Classical Heisenberg spins on the breathing pyrochlore lattice, with J₁, J₂ and J₄′

The infinite breathing pyrochlore lattice has sites (0,0,0), (2,2,0), (2,0,2), (0,2,2), repeated with periods (5,5,0), (5,0,5) and (0,5,5), with metric R² = x² + y² + z². Each site has a classical unit vector S in three dimensions, and H = Σ J Sᵢ·Sⱼ, counting each pair once, with couplings labelled by symmetry class.

class | R² | example | pairs per site
1 | 8 | (0,0,0) to (2,2,0) | 3/2
2 | 18 | (−3,−3,0) to (0,0,0) | 3/2
4′ | 50 | (0,0,0) to (5,5,0) | 3

Bound the ground-state energy per site, E₀, for (J₁, J₂, J₄′) = (−10, −2, 7), (−3, 1, −1), (−20, 9, 3) and (12, 6, −7).

Decimal bounds are rounded outwards (lower ones down, upper ones up). The field that saturates the spins is rounded up, and gaps come from the printed bounds.

The Luttinger–Tisza method relaxes |S| = 1 on every site to ⟨|S|²⟩ = 1 on average. The energy is then a quadratic form in Fourier modes, so E₀ ≥ min λ(k), where λ is the lowest eigenvalue of Λ = ½ Σ J e^(ik·r), summed over the separations r from one sublattice to another. Here k·r = ux + vy + wz, and the sublattices are those of (0,0,0), (0,2,2), (2,0,2) and (2,2,0). The nonzero upper entries are
Λ₁₁ = J₄′(cos(5u+5v) + cos(5u+5w) + cos(5v+5w))
Λ₁₂ = (1/2)J₁ e^(i(2v+2w)) + (1/2)J₂ e^(i(−3v−3w))
Λ₁₃ = (1/2)J₁ e^(i(2u+2w)) + (1/2)J₂ e^(i(−3u−3w))
Λ₁₄ = (1/2)J₁ e^(i(2u+2v)) + (1/2)J₂ e^(i(−3u−3v))
Λ₂₂ = J₄′(cos(5u−5w) + cos(5u−5v) + cos(5v+5w))
Λ₂₃ = (1/2)J₁ e^(i(2u−2v)) + (1/2)J₂ e^(i(−3u+3v))
Λ₂₄ = (1/2)J₁ e^(i(2u−2w)) + (1/2)J₂ e^(i(−3u+3w))
Λ₃₃ = J₄′(cos(5u+5w) + cos(5u−5v) + cos(5v−5w))
Λ₃₄ = (1/2)J₁ e^(i(2v−2w)) + (1/2)J₂ e^(i(−3v+3w))
Λ₄₄ = J₄′(cos(5u+5v) + cos(5u−5w) + cos(5v−5w))

Symmetric points of the zone, with some exact eigenvalues, are:
k₁ = (0°, 0°, 0°): (6J₄′ − J₁ − J₂)/2 (×3), (3J₁ + 3J₂ + 6J₄′)/2
k₂ = (36°, 0°, 0°): (−J₁ − J₂ − 2J₄′)/2 (×2), (3J₁ − J₂ − 2J₄′)/2, (3J₂ − J₁ − 2J₄′)/2
k₃ = (36°, 18°, 0°): (−J₁ − J₂ − 2J₄′)/2 (×2), (3J₁ − J₂ − 2J₄′)/2, (3J₂ − J₁ − 2J₄′)/2
k₄ = (18°, 18°, 18°): (2J₄′ − J₁ − J₂)/2 (×2), and two more

For (−10, −2, 7), in terms of each class's mean C = ⟨Sᵢ·Sⱼ⟩, the energy per site is E = −15C₁ − 3C₂ + 21C₄′ ≥ −39. A squared sum of the spins a, b, c, … of a cluster is never negative, and averaging it over the cluster's symmetry images constrains these means. Brackets give the classes of its pairs. Elaborate squares can do better than simple ones, but are listed only where they match the best bound from λ.
On the straight row a (−3,−3,0), b (0,0,0), c (2,2,0) [bc in class 1; ab in 2; ac in 4′], L₁ = ⟨|a − b + c|²⟩ = 3 − 2C₁ − 2C₂ + 2C₄′ ≥ 0.
On the 5-site cluster a (5,2,−3), b (0,0,0), c (5,5,0), d (2,0,2), e (0,2,2) [bd, be, de in 1; ac in 2; ab, ad, cd, ce in a further class 3, with R² = 38; ae, bc in 4′], L₂ = ⟨|a + b + c − d + e|²⟩ = 5 − 2C₁ + 2C₂ + 4C₄′ ≥ 0. So E + 57/2 = (9/2)L₁ + 3L₂ ≥ 0.
In floating point, λ = 3, −21, −21, −23.5830 at the symmetric points. The least found is −23.5830, at k₄. A grid of N steps along each reciprocal period misses at most B(2π/N)²/8, where B sums bounds on Λ's second derivatives in those phases. With B = 1836/25, the grids N = 8, 64, 8192 (refined only where needed, in interval arithmetic) each have the least λ = −23.5830, and so prove E₀ ≥ −29.3, −23.672, −23.5831, in 1 s. The eigenvector at (18°, 18°, 18°) would need |S|² = (3.5119, 0.1627, 0.1627, 0.1627) on the sublattices.
Collinear spins at azimuth k·r + φ on the site at r (one φ for each sublattice), with k = (0°, 0°, 36°), φ = (0°, −72°, −72°, 0°), all at polar angle 90° (as whenever none is given), have C = (1, −1/3, −1/3) and E = −21. Noncoplanar spins, optimized in the 32-site cell with periods (10,10,0), (10,0,10), (0,10,10) (directions not listed), have C = (0.4319, −0.2891, −0.8442) and E ≤ −23.3394. So −23.5831 ≤ E₀ ≤ −23.3394. Relative to the size of the upper bound, the gaps were 67% (bonds), 22% (squares) and 1.0% (Luttinger–Tisza). The lower bound used only ⟨|S|²⟩ = 1, so it holds for every mode. The uniform mode has eigenvalue 3, so at magnetization M, E ≥ −23.5831 + 26.5831M², and a field h ≥ 53.17, which adds −hM, saturates the spins.

For (−3, 1, −1), E = −(9/2)C₁ + (3/2)C₂ − 3C₄′ ≥ −9.
On the sites of L₁, ⟨|a + b − 2c|²⟩ = 6 − 4C₁ + 2C₂ − 4C₄′, so L₃ = 3 − 2C₁ + C₂ − 2C₄′ ≥ 0. So E + 6 = (3/2)L₃ + (3/2)(1 − C₁) ≥ 0.
Here λ = −6, −4, −4, −4.5826 at the symmetric points. The least found is −6, at k₁.
Collinear spins with k = (0°, 0°, 0°), φ = (0°, 0°, 0°, 0°) have C = (1, 1, 1) and E = −6. So E₀ = −6. The gaps were 50% (bonds) and 0 (squares).

For (−20, 9, 3), E = −30C₁ + (27/2)C₂ + 9C₄′ ≥ −105/2.
On the regular tetrahedron a (0,−3,−3), b (−3,0,−3), c (−3,−3,0), d (0,0,0) [all pairs in class 2], ⟨|a + b + c + d|²⟩ = 4 + 12C₂, so L₄ = 1 + 3C₂ ≥ 0.
On a (−3,0,−3), b (−5,2,−3), c (0,0,0), d (−5,5,0), e (0,2,2), f (−3,5,2) [ab, ce, df in 1; ac, bd, ef in 2; ad, ae, bc, bf, cf, de in 3; af, be, cd in a further class 4, with R² = 50], ⟨|a − b − c + d + e − f|²⟩ = 6 − 6C₁ − 6C₂ + 12C₃ − 6C₄, so 1 − C₁ − C₂ + 2C₃ − C₄ ≥ 0. On a (0,0,0), b (2,2,0), c (5,5,0), d (2,0,2), e (0,2,2), f (5,0,5), g (0,5,5) [ab, ad, ae, bd, be, de in 1; bc, df, eg in 2; bf, bg, cd, ce, dg, ef in 3; cf, cg, fg in 4; ac, af, ag in 4′], ⟨|4a − b + c − d − e + f + g|²⟩ = 22 − 18C₁ − 6C₂ + 24C₄′ − 12C₃ + 6C₄, so 11 − 9C₁ − 3C₂ + 12C₄′ − 6C₃ + 3C₄ ≥ 0. Adding these two with weights 3 and 1 cancels C₃ and C₄ and leaves 14 − 12C₁ − 6C₂ + 12C₄′ ≥ 0, or L₅ = 7 − 6C₁ − 3C₂ + 6C₄′ ≥ 0. So E + 75/2 = 6L₄ + (3/2)L₅ + 21(1 − C₁) ≥ 0.
Here λ = −15/2, −75/2, −75/2, −33.6197 at the symmetric points. The least found is −75/2, at k₂ and k₃.
Collinear spins with k = (0°, 0°, 36°), φ = (0°, −72°, −72°, 0°) have C = (1, −1/3, −1/3) and E = −75/2. So E₀ = −75/2. The gaps were 40% (bonds) and 0 (squares).

For (12, 6, −7), E = 18C₁ + 9C₂ − 21C₄′ ≥ −48.
On the regular tetrahedron a (0,0,0), b (2,2,0), c (2,0,2), d (0,2,2) [all pairs in class 1], ⟨|a + b + c + d|²⟩ = 4 + 12C₁, so L₆ = 1 + 3C₁ ≥ 0. So E + 30 = 3L₄ + 6L₆ + 21(1 − C₄′) ≥ 0.
Here λ = −30, −2, −2, −16 at the symmetric points. The least found is −30, at k₁.
Collinear spins with k = (0°, 0°, 0°), φ = (0°, 180°, 180°, 0°) have C = (−1/3, −1/3, 1) and E = −30. So E₀ = −30. The gaps were 60% (bonds) and 0 (squares).